The spin of four strongly repelling electrons on a seven-site cluster with 10 bonds

The seven sites have one orbital each, and the 10 bonds are 1–2–3–4–5, 6–7, 1–4, 1–5, 1–6, 1–7 and 3–5. The Hamiltonian is H = −t Σ hᵢⱼ + U Σ nᵢ↑nᵢ↓, where hᵢⱼ = Σσ (c†ᵢσ cⱼσ + h.c.) hops along a bond. Here t = 1, so energies are in units of t.

This finite Hubbard model holds four electrons, and E(S) is its lowest energy with total spin S. Which spin does the ground state have at large U, and from which U on can that be proved?

Each U that suffices for the proof is rounded up, as are bounds marked ≤. Ratios come from the printed numbers.

The one-electron levels are −3.1051, −1.5225, −0.3129, 0.5705, 1 (twice) and 2.3700. The fully polarized state fills the lowest four, for an energy of −4.3700 at any U. Let T be the hopping, P project on states with no doubly occupied site, and Q = 1 − P. At U = ∞ only PTP is left.

S | multiplets in P | in Q | lowest of T | lowest of PTP
0 | 70 | 126 | −9.2552 | −5.3043
1 | 105 | 105 | −8.0456 | −5.2880
2 | 35 | 0 | −4.3700 | −4.3700

The singlet wins at U = ∞, and since that state feels no repulsion, its energy E* ≈ −5.3043 is an upper bound at every U. For another spin, let γ be the height of PTP above E*, and κ the depth of T below E*, so that Q(H − E*)Q ≥ U − κ. With B = QTP, the Schur complement shows that this spin lies above E* once U > κ + ‖B(PTP − E*)⁻¹B†‖, and more crudely once U > κ + ‖B‖²/γ. For S = 1 the crude value is about 2.7413 + 14.97/0.0163. Keeping all of QHQ gives the exact U at which the spin passes E*. Each value is rounded up and verified (0.03 s in all), and covers every larger U. S = 2 has no states in Q, and stays above E*.

S | κ | γ | ‖B‖² | U that suffices: crude | with the resolvent | with all of QHQ
1 | 2.7413 | 0.0163 | 14.97 | 922 | 744 | 739

So the ground state is a singlet for every U ≥ 739. The crude test asks for 1.25 times that, and the resolvent for 1.01 times. The singlet's own energy is lower at finite U, and an upper bound found at one U holds for all smaller U. Using it in place of E* extends the proof a step at a time.

from U | E(0) ≤ | first other spin to reach it | proved down to U
739 | −5.3255 | 1 | 320
320 | −5.3532 | 1 | 183
183 | −5.3895 | 1 | 117
117 | −5.4369 | 1 | 78.8
78.8 | −5.4997 | 1 | 54.7
54.7 | −5.5829 | 1 | 38.6
38.6 | −5.6933 | 1 | 27.4
27.4 | −5.8406 | 1 | 19.3

Together these prove S = 0 for all U ≥ 19.3, where we stop. Uncertified values of E(S) − E*, for the spins that depend on U, are:

U | S = 0 | S = 1
10 | −1.271 | −0.921
20 | −0.714 | −0.519
50 | −0.304 | −0.214
100 | −0.155 | −0.102
200 | −0.078 | −0.043
500 | −0.031 | −0.008
1000 | −0.016 | 0.004

Other electron numbers N < 7 go the same way.

N | E* | other S | κ | γ | ‖B‖² | U with the resolvent | with all of QHQ
2 | −5.0684 (S = 0) | 1 | −0.4408 | 0.4408 | 0.00 | 0 | 0
3 | −5.8007 (S = 1/2) | 3/2 | −0.8602 | 0.8602 | 0.00 | 0 | 0
5 | −4.6828 (S = 1/2) | 3/2 | 2.7923 | 0.5400 | 14.51 | 24.3 | 18.8
5 | the same | 5/2 | −1.3128 | 1.3128 | 0.00 | 0 | 0
6 | −2.9172 (S = 1) | 0 | 6.9638 | 0.1691 | 22.86 | 118 | 109
6 | the same | 2 | 3.5579 | 0.1691 | 14.32 | 70.5 | 65.6
6 | the same | 3 | −0.5472 | 0.5472 | 0.00 | 0 | 0